Temple and Lehmann bounds for the attractive Hellmann potential in the p wave

In the continuum in three dimensions, H = −½∇² + V(r) in atomic units, with V(r) = −(1 + 0.5e^(−r))/r. Bound the lowest level E with ℓ = 1, using N-term polynomials in r times r² e^(−0.6r) or in r² times r² e^(−0.05r²) as reduced radial functions. Errors are relative to the binding energy.

Bounds are rounded outwards (lower ones down, upper ones up), and Temple's parameter ρ is rounded down. Errors and the gap come from the printed numbers.

Temple's bound, E ≥ ⟨H⟩ − σ²/(ρ − ⟨H⟩) with σ² = ⟨H²⟩ − ⟨H⟩², follows from (H − E)(H − ρ) ≥ 0. It needs a ρ above ⟨H⟩ and no higher than the rest of this sector's spectrum. Interval arithmetic shows V + 1/r² ≥ −0.05976 − 0.000143055/sinh²(0.17r) − 0.254939905 sech²(0.17r). That Pöschl–Teller potential, a constant plus ½[α²s(s − 1)/sinh²(αr) − α²b(b + 1) sech²(αr)] with α = 0.17, s = 0.99 and b = 3.73, adds ½[−α²(b − s − 2n)²] to that constant for n nodes. It therefore has its second level at −0.05976 + ½[−(0.17·0.74)²] ≈ −0.06767, so take ρ = −0.068. For reference, node counting gives −0.134395459 < E < −0.134395458. The tables give the N-term Ritz upper bound, that state's variance and Temple bound, and Lehmann's lower bound. Brackets give errors from the middle of the node count's interval.

For u = r² e^(−0.6r), Hu/u = 0.2/r − 0.18 − 0.5e^(−r)/r. ⟨1/r⟩ = 0.3 and ⟨e^(−r)/r⟩ = 1944/73205 ≈ 0.0265556, so ⟨H⟩ ≈ −0.1332778. The square is 0.04/r² − 0.072/r + 0.0324 − 0.2e^(−r)/r² + 0.18e^(−r)/r + 0.25e^(−2r)/r², so ⟨H²⟩ ≈ 0.004800000 − 0.021600000 + 0.032400000 − 0.003894816 + 0.004780001 + 0.001582031 ≈ 0.01806722 and σ² ≈ 0.00030425. Temple subtracts 0.00030425/0.065278 ≈ 0.004661.
With u normalized and ru added, the matrices of 1, H and H² are S ≈ [[1, 4.16667], [4.16667, 20.8333]], H ≈ [[−0.133278, −0.574141], [−0.574141, −2.47153]] and G ≈ [[0.0180672, 0.0793704], [0.0793704, 0.391091]]. From the unrounded entries, Ritz's equation is λ² + 0.13352894λ − 0.000068505131 ≈ 0. Lehmann's bound, the best Temple bound in the span, is the root below ρ of det(G − ρH − λ(H − ρS)), here λ² − 0.03826841λ − 0.02430281 ≈ 0.
N | Ritz | its σ² | its Temple bound | Lehmann
1 | −0.13327 (0.84%) | 0.000304 | −0.1380 (2.7%) | −0.1380 (2.7%)
2 | −0.13404 (0.26%) | 0.000398 | −0.1401 (4.2%) | −0.1380 (2.7%)
3 | −0.134352 (0.032%) | 0.000107 | −0.1360 (1.2%) | −0.13508 (0.51%)
4 | −0.134379 (0.012%) | 0.00004853 | −0.13512 (0.54%) | −0.13470 (0.23%)
6 | −0.1343940 (0.0011%) | 6.72×10⁻⁶ | −0.134496 (0.075%) | −0.134432 (0.027%)
8 | −0.13439531 (0.00011%) | 9.24×10⁻⁷ | −0.134410 (0.011%) | −0.1343998 (0.0032%)
At N = 8 (50 ms), the Ritz state's innermost 1% of probability carries 86% of σ², and its outermost 1% carries 1%. The node count's ρ = −0.0582 would take Lehmann's bound to −0.1343990 (0.0026%).

For u = r² e^(−0.05r²), Hu/u = −1/r + 0.25 − 0.005r² − 0.5e^(−r)/r. ⟨1/r⟩ = 2√10/(15√π) ≈ 0.237883, ⟨r²⟩ = 25 and ⟨e^(−r)/r⟩ ≈ 0.00914177, so ⟨H⟩ ≈ −0.117454. The square is 1/r² − 0.5/r + 0.0625 + 0.01r − 0.0025r² + 0.000025r⁴ + e^(−r)/r² − 0.25e^(−r)/r + 0.005r e^(−r) + 0.25e^(−2r)/r², so ⟨H²⟩ ≈ 0.06666667 − 0.11894161 + 0.06250000 + 0.04757664 − 0.06250000 + 0.02187500 + 0.00457581 − 0.00228544 + 0.00034097 + 0.00023140 ≈ 0.020039 and σ² ≈ 0.006244. Temple subtracts 0.006244/0.04945 ≈ 0.1263.
Adding r²u gives S ≈ [[1, 25], [25, 875]], H ≈ [[−0.117454, −2.91676], [−2.91676, −71.2972]] and G ≈ [[0.0200394, 0.422558], [0.422558, 11.8641]]. From the unrounded entries, Ritz's equation is λ² + 0.112926λ − 0.000533374 ≈ 0. Lehmann's is λ² + 0.0629709λ − 0.0382185 ≈ 0.
N | Ritz | its σ² | its Temple bound | Lehmann
1 | −0.1174 (13%) | 0.00624 | −0.244 (82%) | −0.244 (82%)
2 | −0.1174 (13%) | 0.00634 | −0.246 (83%) | −0.230 (71%)
3 | −0.1269 (5.6%) | 0.00539 | −0.219 (63%) | −0.184 (37%)
4 | −0.1275 (5.1%) | 0.00565 | −0.223 (66%) | −0.181 (35%)
6 | −0.1304 (3.0%) | 0.00526 | −0.215 (60%) | −0.168 (25%)
8 | −0.1317 (2.0%) | 0.00486 | −0.208 (55%) | −0.161 (20%)
At N = 8 (1.2 s), the Ritz state's innermost 1% of probability carries 73% of σ², and its outermost 1% carries 2%.

With ρ = −0.068, the tables give at best −0.1343998 ≤ E ≤ −0.13439531, a gap of 0.0033%.